Quantum Max Cut on a tree with 14 vertices

On 14 qubits, hᵢⱼ = (1 − SWAPᵢⱼ)/2 projects on a singlet. Bound the top eigenvalue λ of Σ hᵢⱼ over the 13 edges 1–2, 2–3, 3–4, 3–9, 5–6, 6–7, 6–13, 7–8, 7–10, 9–10, 10–11, 12–13, 13–14.

Bounds are rounded outwards (lower ones down, upper ones up). Percentages come from the printed bounds, and the share of λ that the matching achieves is rounded down.

Any state's score bounds λ from below. A maximum cut, {1,3,6,8,10,12,14} | {2,4,5,7,9,11,13}, takes every edge, and scores 13/2 as a product state. Singlets on the matching 1–2, 3–9, 5–6, 7–8, 10–11, 13–14 leave 1/4 on the other edges, and score 6 + 7/4 = 7.75.

From above, a star of d edges has Σh ≤ (d+1)/2, so the positive parts of 2⟨h⟩ − 1 form a fractional matching. Its dual, yᵢ + yⱼ ≥ 1 with y = 1 on {1,3,5,7,10,13} (0 elsewhere), gives λ ≤ (13 + 6)/2 = 9.5.

Squares of Hermitian operators are nonnegative, and expand by h² = h and {hᵢⱼ, hᵢₖ} = (hᵢⱼ + hᵢₖ − hⱼₖ)/2.
  (5 − 4h₁,₂ − 2h₂,₃)² = 25 − 20h₁,₂ − 12h₂,₃ − 4h₁,₃, weight 14
  (5 − h₂,₃ − 3(h₃,₄ + h₃,₉))² = 25 − 6h₂,₃ − 15(h₃,₄ + h₃,₉) − 1.5(h₂,₄ + h₂,₉) − 4.5h₄,₉, weight 19
  (3 − 2h₅,₆ − (h₆,₇ + h₆,₁₃))² = 9 − 6h₅,₆ − 3.5(h₆,₇ + h₆,₁₃) − (h₅,₇ + h₅,₁₃) − 0.5h₇,₁₃, weight 47
  (4 − (h₆,₇ + h₇,₁₀) − 3h₇,₈)² = 16 − 5(h₆,₇ + h₇,₁₀) − 12h₇,₈ − 1.5(h₆,₈ + h₈,₁₀) − 0.5h₆,₁₀, weight 24
  (10 − 3h₇,₁₀ − 6(h₉,₁₀ + h₁₀,₁₁))² = 100 − 33h₇,₁₀ − 57(h₉,₁₀ + h₁₀,₁₁) − 9(h₇,₉ + h₇,₁₁) − 18h₉,₁₁, weight 5
  (5 − h₆,₁₃ − 3(h₁₂,₁₃ + h₁₃,₁₄))² = 25 − 6h₆,₁₃ − 15(h₁₂,₁₃ + h₁₃,₁₄) − 1.5(h₆,₁₂ + h₆,₁₄) − 4.5h₁₂,₁₄, weight 19
The weighted sum is ≥ 0, with constant 14×25 + 19×25 + 47×9 + 24×16 + 5×100 + 19×25 = 2607. Dropping non-edges, each coefficient of −h should reach 285:
  1–2: 14×20 = 280, short by 5
  2–3: 14×12 + 19×6 = 282, short by 3
  3–4: 19×15 = 285
  3–9: 19×15 = 285
  5–6: 47×6 = 282, short by 3
  6–7: 47×3.5 + 24×5 = 284.5, short by 0.5
  6–13: 47×3.5 + 19×6 = 278.5, short by 6.5
  7–8: 24×12 = 288
  7–10: 24×5 + 5×33 = 285
  9–10: 5×57 = 285
  10–11: 5×57 = 285
  12–13, 13–14: 19×15 = 285
Since h ≤ 1, λ ≤ (2607 + 18)/285 < 9.2106.

Diagonalization certifies 8.8706 ≤ λ ≤ 8.8707. Measured from the lower end, the stars are 7.1% off and these squares 3.8%. At level k of a hierarchy, a semidefinite program finds the best sum of squares of degree-k polynomials in Paulis or swaps:
  Pauli level 1 (79 moments): λ ≤ 13.0001, 47% off
  swap level 1 (2356 moments, 4 s): λ ≤ 8.9157, 0.51% off
  Pauli level 2 (2356 moments, 5 s): λ ≤ 8.8868, 0.18% off

Uncertified ⟨h⟩ at swap level 1 (in brackets, the top eigenstate), for one edge of each symmetry class: 0.93 (0.94) on 1–2, 0.49 (0.48) on 2–3, 0.78 (0.79) on 3–4, 0.64 (0.61) on 3–9, 0.86 (0.87) on 5–6, 0.51 (0.49) on 6–7, 0.49 (0.48) on 6–13, 0.86 (0.87) on 7–8, 0.50 (0.48) on 7–10, 0.65 (0.62) on 9–10, 0.77 (0.78) on 10–11, 0.72 (0.72) on 12–13. The relaxation puts 4.012 on the 10 pairs within {1,2,3,4,9}, where a total spin ≥ 1/2 allows (5 − 1)(5 + 3)/8 = 4. That constraint alone gives 8.9142, closing 3% of the gap.

By the printed squares alone, the matching achieves 7.75/9.2106 ≥ 84.1% of λ.